Closed-form bounds for a 16-site piece of the square lattice in the Hubbard model

The sites, with one orbital each, lie on a square grid:

 1   2   3   4   5   6
 7   8   9  10  11  12  13
            14  15  16

The 22 nearest-neighbour bonds are 1–2–3–4–5–6, 7–8–…–13, 14–15–16, 1–7, 2–8, 3–9, 4–10, 5–11, 6–12, 10–14, 11–15 and 12–16. The Hamiltonian is H = −t Σ hᵢⱼ + U Σ nᵢ↑nᵢ↓, where hᵢⱼ = Σσ (c†ᵢσ cⱼσ + h.c.) hops along a bond. Here t = 1 and U = 1, so energies are in units of t.

We bracket E₀, the lowest energy of this finite lattice model with 16 electrons, from the bond graph and its spectrum. Working figures are rounded, while bounds come from interval arithmetic.

Bounds are rounded outwards (lower ones down, upper ones up), and working figures to the nearest. Gaps and percentages come from the printed bounds.

The graph is bipartite, with the nine sites 2, 4, 6, 7, 9, 11, 13, 14 and 16 on one sublattice and seven on the other, so by Lieb's theorem the ground state has spin 1. Its adjacency matrix A has two zero eigenvalues, and the others are ±x, where y = x² solves y⁷ − 22y⁶ + 173y⁵ − 610y⁴ + 1008y³ − 734y² + 205y − 14 = 0. So x = 3.04164, 2.47291, 1.74468, 1.47993, 0.93080, 0.65868 and 0.31424. Dropping the repulsion gives E₀ ≥ −2Σx ≥ −21.286.

At half filling the repulsion equals 0.5Σ(nᵢ − 1)². Give each site all of its repulsion and half of each hop. Its d neighbours act as one orbital with hopping √d/2, so that star's lowest energy is 0.25 − √(0.0625 + d). With one of degree 1, five of degree 2, seven of degree 3 and three of degree 4, E₀ ≥ −0.7808 − 5×1.1862 − 7×1.5000 − 3×1.7656 = −22.5086, which is below −2Σx.

Langer and Mattis's bound splits H − 4 by spin, into two copies of Tσ + 0.25Σsᵢ(nᵢσ − ½), where Tσ is one spin's hopping and sᵢ = 2nᵢ,−σ − 1 = ±1 is conserved. With s the diagonal matrix of those signs, each is at least −½tr√(A² + 0.0625 − 0.25(As + sA)). Changing sign on one sublattice reverses only the last term, so by concavity it can be dropped:
E₀ ≥ 4 − tr√(A² + 0.0625) ≈ 4 − 2(3.0519 + 2.4855 + 1.7625 + 1.5009 + 0.9638 + 0.7045 + 0.4016) − 2×0.25 = −18.2414, and the certified bound is E₀ ≥ −18.242.

For upper bounds, let the two spins fill the negative levels of −A with opposite staggered potentials ±Δ. At Δ = 0.1, with ω = √(x² + Δ²), each eigenvalue ±x contributes −x²/ω to the hopping energy and Δ/ω to the total staggered moment.

x | eigenvalues | ω | x²/ω | Δ/ω
3.04164 | 2 | 3.0433 | 3.0400 | 0.0329
2.47291 | 2 | 2.4749 | 2.4709 | 0.0404
1.74468 | 2 | 1.7475 | 1.7419 | 0.0572
1.47993 | 2 | 1.4833 | 1.4766 | 0.0674
0.93080 | 2 | 0.9362 | 0.9254 | 0.1068
0.65868 | 2 | 0.6662 | 0.6512 | 0.1501
0.31424 | 2 | 0.3298 | 0.2994 | 0.3032
0.00000 | 2 | 0.1000 | 0.0000 | 1.0000

The hopping energy is −21.2108, and the moment per site is m = 0.21975. Each site's double occupancy is (1 − mᵢ²)/4, and uneven moments only lower the total, so this spin-density wave's repulsion is at most 4(1 − m²) ≈ 3.8068, and E₀ ≤ −17.404. A self-consistent unrestricted determinant reaches −17.472, with |n↑ − n↓| = 0.47 (11), 0.43 (6), 0.42 (14), 0.30 (16), 0.27 (2, 4, 7), 0.13 (13), 0.11 (1), 0.10 (8, 10), 0.09 (3, 5, 15), 0.06 (9) and 0.05 (12) on the sites in brackets.

A product of singlets puts the two-electron ground state on 1–7, 3–4, 5–11, 8–9, 10–14, 12–13 and 15–16 (0.5 − √4.25 = −1.56155 each), and leaves one electron on each of sites 2 and 6. The other 15 bonds average to zero, so E₀ ≤ −10.930.

With the unrestricted determinant, −18.242 ≤ E₀ ≤ −17.472, a gap of 4.4% of that state's binding energy from separate sites. Redoing the closed-form constructions at other U gives:

U | E₀ ≥ | ≤ spin-density wave | ≤ product of singlets | gap to the best of these
0.5 | −19.655 | −19.326 | −12.358 | 1.7%
2 | −15.914 | −13.914 | −8.652 | 14%
4 | −12.557 | −9.256 | −5.798 | 36%
8 | −8.598 | −5.225 | −3.304 | 65%
16 | −5.060 | −2.713 | −1.723 | 87%